4-state Potts model on the cation lattice of the Th₃P₄ structure type, with J₁, J₂ and J₃

The infinite cation lattice of the Th₃P₄ structure type has sites (1,0,−2), (−2,1,0), (2,3,0), (0,−2,1), (3,0,2), (0,2,3), repeated with periods (4,4,4), (4,−4,4) and (−4,4,4), with metric R² = x² + y² + z². Each site has one of 4 colours s, and H = Σ J δ(sᵢ, sⱼ), counting each pair once, with couplings labelled by symmetry class.

class | R² | example | pairs per site
1 | 14 | (−2,1,0) to (0,−2,1) | 4
2 | 20 | (−2,1,0) to (2,3,0) | 2
3 | 30 | (−2,1,0) to (3,0,2) | 4

Bound the ground-state energy per site, E₀, for (J₁, J₂, J₃) = (−8, 7, 2), (3, −2, −2) and (2, 1, 1).

With spatial averages P = ⟨δ(sᵢ, sⱼ)⟩, the energy per site is E = 4J₁P₁ + 2J₂P₂ + 4J₃P₃. An inequality that holds in every state of a small cluster can be averaged over all the cluster's symmetry images. That makes it a linear constraint on these moments in any configuration, periodic or not. Below, a, b, c, … are the values on a cluster's sites, in order, and brackets give the classes of their pairs. Each step adds a constraint that the last optimum violates, and minimizes E again. The steps were picked from a wider search, with the final certificate known.

For (−8, 7, 2), E = −32P₁ + 14P₂ + 8P₃. Term by term, E ≥ −32 at the moments (P₁, P₂, P₃) = (1, 0, 0).
On the triangle a (1,0,−2), b (−2,1,0), c (2,3,0) [ab, ac in class 1; bc in 2], weights −1, 1, 1 give ⟨Σ N²⟩ = 3 − 4P₁ + 2P₂ ≥ 1, or L₁ = 1 − 2P₁ + P₂ ≥ 0. Here N is the total weight of the sites of one colour, and 4 integers with a given sum have the least Σ N² when as equal as possible. It was −1 at the last optimum; now linear programming gives E ≥ −18 at (1, 1, 0).
On the triangle a (−2,1,0), b (0,−2,1), c (3,0,2) [ab, bc in 1; ac in 3], weights 1, −1, 1 give ⟨Σ N²⟩ = 3 − 4P₁ + 2P₃ ≥ 1, or L₂ = 1 − 2P₁ + P₃ ≥ 0. It was −1; now E ≥ −16 at (1/2, 0, 0).
On the tetrahedron a (−2,1,0), b (0,−2,1), c (−5,0,2), d (0,2,3) [ab, ac, ad in 1; bd in 2; bc, cd in 3], weights −1, 1, 1, 1 give ⟨Σ N²⟩ = 4 − 6P₁ + 2P₂ + 4P₃ ≥ 1+1, or L₃ = 1 − 3P₁ + P₂ + 2P₃ ≥ 0. It was −1/2; now E ≥ −14 at (2/3, 1/3, 1/3).
On a (1,0,−2), b (4,−2,−1), c (2,3,0), d (0,−2,1), e (3,0,2) [ab, ac, ad, be, ce, de in 1; ae, bd in 2; bc, cd in 3], weights −1, 1, 1, 1, −1 give ⟨Σ N²⟩ = 5 − 12P₁ + 4P₂ + 4P₃ ≥ 1, or L₄ = 1 − 3P₁ + P₂ + P₃ ≥ 0. It was −1/3; now E ≥ −12 at (1/2, 0, 1/2).
The certificate is E + 12 = 4L₁ + 8L₄ + 2P₂, in which no term is negative. From above, a search of periodic cells suggests colour 1 where x − y + z ≡ 1 mod 4; otherwise colour 2 (6-site cell). Per cell 12 of 24, 0 of 12 and 12 of 24 pairs are alike, which matches the optimum, so E₀ = −12.
Relative to the ordering energy (a uniformly random configuration’s energy minus this one’s), −5/2 + 12 = 19/2, the gap went 211%, 63%, 42%, 21%, 0, and dropping one constraint reopens it to 14% (L₁) or 21% (L₄). For general couplings the multipliers are −2J₁ − 6J₃ on L₁, 4J₃ on L₄ and 2J₁ + 2J₂ + 2J₃ on P₂. Varying J₂ alone, the proof holds for J₂ ≥ 6. Below 6 the structure is beaten by colour 1 everywhere, with moments (1, 1, 1).

For (3, −2, −2), E = 12P₁ − 4P₂ − 8P₃. With L₁ to L₄, E ≥ −12 at (0, 1, 1).
On (−2,1,0), (2,3,0), (3,0,2) [bc in 1; ab in 2; ac in 3], weights −1, 1, 1 give ⟨Σ N²⟩ = 3 + 2P₁ − 2P₂ − 2P₃ ≥ 1, or L₅ = 1 + P₁ − P₂ − P₃ ≥ 0. It was −1; now E ≥ −8 at (0, 0, 1).
On (1,0,−2), (2,−5,0), (3,0,2) [ac in 2; ab, bc in 3], weights 1, −1, 1 give ⟨Σ N²⟩ = 3 + 2P₂ − 4P₃ ≥ 1, or L₆ = 1 + P₂ − 2P₃ ≥ 0. It was −1; now E ≥ −20/3 at (0, 1/3, 2/3).
On a (1,0,−2), b (6,1,0), c (2,3,0), d (0,−2,1), e (3,0,2), f (0,2,3) [ac, ad, be, ce, cf, de, ef in 1; ae, bc, df in 2; ab, af, cd in 3; bd, bf in a further class 4, with R² = 46], weights −1, 1, 1, −1, 1, 1 give ⟨Σ N²⟩ = 6 + 6P₁ − 2P₂ − 6P₃ ≥ 1+1, or L₇ = 2 + 3P₁ − P₂ − 3P₃ ≥ 0. It was −1/3; now E ≥ −6 at (0, 1/2, 1/2).
On a (2,5,−4), b (1,0,−2), c (4,6,−1), d (−2,1,0), e (6,1,0), f (2,3,0), g (0,6,1), k (3,0,2), l (2,5,4), with [ab] for δ(a, b), add these lines, whose means follow the arrows:
  2([bf] + [cf] + [fg] + [fk]) + [ac] + [bd] + [ek] + [gl] → 12P₁
  −([af] + [bk] + [cg] + [df] + [ef] + [fl]) → −6P₂
  −([ab] + [ag] + [be] + [ce] + [cl] + [dg] + [dk] + [kl]) → −8P₃
Over 4⁹ states the least sum is −6, so L₈ = 3 + 6P₁ − 3P₂ − 4P₃ ≥ 0. It was −1/2; now E ≥ −28/5 at (0, 1/5, 3/5).
The certificate is E + 28/5 = (4/5)L₆ + (8/5)L₈ + (12/5)P₁. Take colour 1 at (1,0,−10), (2,−3,−4), (−2,−1,−4), (−1,4,−2), (4,6,−1), (6,1,0), (0,−2,1), (−5,0,2), (−3,4,2), (0,2,3), (4,2,5), (2,3,8); colour 2 at (−4,2,−3), (1,0,−2), (−4,−2,−1), (2,−5,0), (−10,1,0), (0,6,1), (3,0,2), (5,4,2), (2,−3,4), (−2,−1,4), (−1,4,6), (0,2,11); otherwise colour 3, with periods (8,0,−8), (0,8,−8), (8,8,8) (36-site cell). Per cell 9 of 144, 27 of 72 and 81 of 144 pairs are alike, and the moments are (1/16, 3/8, 9/16), so −28/5 ≤ E₀ ≤ −21/4. The gap, (4/5)·(1/4) + (12/5)·(1/16) = 7/20, comes from L₆ = 1/4 and P₁ = 1/16. The search did not close it.
Relative to the ordering energy, 21/4, the gap went 129%, 52%, 27%, 14%, 6.7%, and dropping one constraint widens it to 14% (L₈). Dropping just L₆ costs nothing. The simpler choice of colour 1 at (3,0,−6), (2,5,−4), (1,0,−2), (2,−5,0), (0,6,1), (0,2,3); colour 2 at (4,2,−3), (−1,4,−2), (4,−2,−1), (−3,4,2), (2,−3,4), (−2,−1,4); colour 3 at (0,2,−5), (−2,1,0), (−6,3,0), (3,0,2), (−4,2,5), (1,0,6); otherwise colour 4, with periods (4,4,4), (−4,12,−4), (−4,−4,12) (24-site cell) has moments (0, 1/4, 1/2), so the certificate's nonzero terms are L₆ = 1/4 and L₈ = 1/4, and it lies (4/5)·(1/4) + (8/5)·(1/4) = 3/5 above the lower bound.

For (2, 1, 1), E = 8P₁ + 2P₂ + 4P₃. With L₁ to L₈, E ≥ 0 at (0, 0, 0).
On the sites of L₄, unit weights give ⟨Σ N²⟩ = 5 + 12P₁ + 4P₂ + 4P₃ ≥ 4+1+1+1, or L₉ = −1 + 6P₁ + 2P₂ + 2P₃ ≥ 0. It was −1; now E ≥ 1 at (0, 1/2, 0).
On a (1,0,−2), b (−2,1,0), c (2,3,0), d (0,−2,1), e (3,0,2), f (0,2,3) [ab, ac, ad, bd, bf, ce, cf, de, ef in 1; ae, bc, df in 2; af, be, cd in 3], unit weights give ⟨Σ N²⟩ = 6 + 18P₁ + 6P₂ + 6P₃ ≥ 4+4+1+1, or L₁₀ = −2 + 9P₁ + 3P₂ + 3P₃ ≥ 0. It was −1/2; now E ≥ 4/3 at (0, 2/3, 0).
The certificate is E − 4/3 = (2/3)L₁₀ + 2P₁ + 2P₃. Take colour 1 where z ≡ 1 mod 4; colour 2 for 3; colour 3 for 0; otherwise colour 4 (6-site cell). Per cell 0 of 24, 8 of 12 and 0 of 24 pairs are alike, which matches the optimum, so E₀ = 4/3.
Relative to the ordering energy, 7/2 − 4/3 = 13/6, the gap went 62%, 15%, 0, and dropping one constraint reopens it to 15% (L₁₀). As P₂ = 2/3 + (1/3)L₁₀ − 3P₁ − P₃, any configuration within ε of E₀ has 2/3 − (3/2)ε ≤ P₂ ≤ 2/3 + (1/2)ε.

The searches whose results were kept took 2 s.